Gap of a frustration-free condensate with 4 modes

N bosons with annihilators a, b, c, d have the Hamiltonian H/N, where H = B₁†B₁ + B₂†B₂ + B₃†B₃ + B₄†B₄ + B₅†B₅ and
B₁ = ab − ad
B₂ = ab − c²
B₃ = ac − bd
B₄ = ad − c²
B₅ = b² − d²
Bound the least nonzero level Δ as N → ∞.

All bounds are rounded outwards (lower ones down, upper ones up). The percentage width comes from the printed bounds.

H is a sum of positive terms hᵢⱼ, one for each pair of particles. On monomials in the creation operators it acts by differentiation, and is an integer matrix. Two particles: H = [[2,−1,−2], [−1,2,−2], [−1,−1,4]] on ab,ad,c²; H = [[1,−1], [−1,1]] on ac,bd; H = [[2,−2], [−2,2]] on b²,d²; and H = 0 on any other pair. So a pair term has norm 5.

Upper bounds. A condensate φ on which every B vanishes has zero energy. Move one boson to an eigenvector of the weighted sum of ∇B∇Bᵀ/|φ|². That state is an eigenstate of H/N up to an error of order 1/√N, so each nonzero eigenvalue x is at least Δ. For example, by amplitudes a:b:c:d,
1:0:0:0 has [[0,0,0,0], [0,2,0,−1], [0,0,1,0], [0,−1,0,2]], x(x − 1)²(x − 3) = 0, so Δ ≤ 1.
1:1:1:1 has [[3,0,−3,0], [0,7,−3,−4], [−3,−3,9,−3], [0,−4,−3,7]]/4, x(4x − 3)(4x − 11)(x − 3) = 0, so Δ ≤ 3/4.

Lower bounds. H² sums products of pair terms that coincide (≥ 0), share one particle (T) or are disjoint (R ≥ 0). If T + tR ≥ κH for n particles and some fixed t, averaging over the n-subsets of N particles gives T + tR(n − 3)/(N − 3) ≥ κH(N − 2)/(n − 2). For large N the left side is at most H², so Δ ≥ κ/(n − 2). For n = 3, κ is the least generalized eigenvalue away from the zero mode. On the classes of connected states on which H acts:
a²b,a²d,ac²,bcd: H = [[4,−2,−2,0], [−2,4,−2,0], [−2,−2,6,−1], [0,0,−2,1]], T = [[10,−8,−6,2], [−8,10,−6,2], [−6,−6,22,−5], [4,4,−10,1]], (κ − 3)(κ² − 2κ − 7) = 0, κ = 1 − 2√2
a²c,ab²,abd,ad²,bc²,c²d: H = [[2,0,−1,0,0,0], [0,6,−1,−2,−2,0], [−2,−2,5,−2,−2,−2], [0,−2,−1,6,0,−2], [0,−2,−1,0,4,0], [0,0,−1,−2,0,4]], T = [[2,2,−5,2,2,2], [2,24,−5,−14,−8,6], [−10,−10,19,−10,−4,−4], [2,−14,−5,24,6,−8], [2,−8,−2,6,2,2], [2,6,−2,−8,2,2]], (7κ² − 24κ − 49)(κ³ − 5κ² + 3κ + 3) = 0, κ = (12 − √487)/7
abc,acd,b³,b²d,bd²,c³,d³: H = [[3,−1,0,−2,0,−6,0], [−1,3,0,0,−2,−6,0], [0,0,6,0,−2,0,0], [−1,0,0,4,0,0,−6], [0,−1,−6,0,4,0,0], [−1,−1,0,0,0,12,0], [0,0,0,−2,0,0,6]], T = [[9,2,0,−10,2,−54,12], [2,9,12,2,−10,−54,0], [0,2,24,0,−12,0,0], [−5,1,0,18,0,6,−36], [1,−5,−36,0,18,6,0], [−9,−9,0,2,2,96,0], [2,0,0,−12,0,0,24]], (κ³ − 5κ² − 3κ + 12)(κ³ − 13κ² + 39κ + 4) = 0, κ = −1.595
b²c,cd²: H = [[2,−2], [−2,2]], T = [[0,0], [0,0]], κ = 0
That proves nothing.

Lower bounds on Δ as n grows. Knabe's version uses only the n-particle gap ε and the pair term's norm, and the other columns are κ/(n − 2):
n | largest matrix | gap ε of H ≥ | Knabe (ε − 5)/(n − 2) | t = 0 | t = 1 | t = 100 | seconds
3 | 7 | 0.9606 | none | fails (≈ −1.8) | fails (≈ −1.8) | fails (≈ −1.8) | 0.02
4 | 13 | 1.031 | none | fails (≈ −1.5) | fails (≈ −0.95) | fails (≈ −0.43) | 0.02
5 | 20 | 1.944 | none | fails (≈ −0.85) | fails (≈ −0.47) | 0.282 | 0.03
7 | 42 | 3.321 | none | fails (≈ −0.38) | fails (≈ −0.029) | 0.681 | 0.04
10 | 98 | 5.858 | 0.107 | fails (≈ −0.10) | 0.284 | 0.7437 | 0.09
15 | 275 | 9.986 | 0.383 | 0.0831 | 0.523 | 0.7471 | 0.7

So 0.7471 ≤ Δ ≤ 3/4, a width of 0.39% of the upper bound. A worst state (uncertified) at n = 15, t = 100 has mean composition 28:24:24:24%, against 25:25:25:25% for the best condensate above.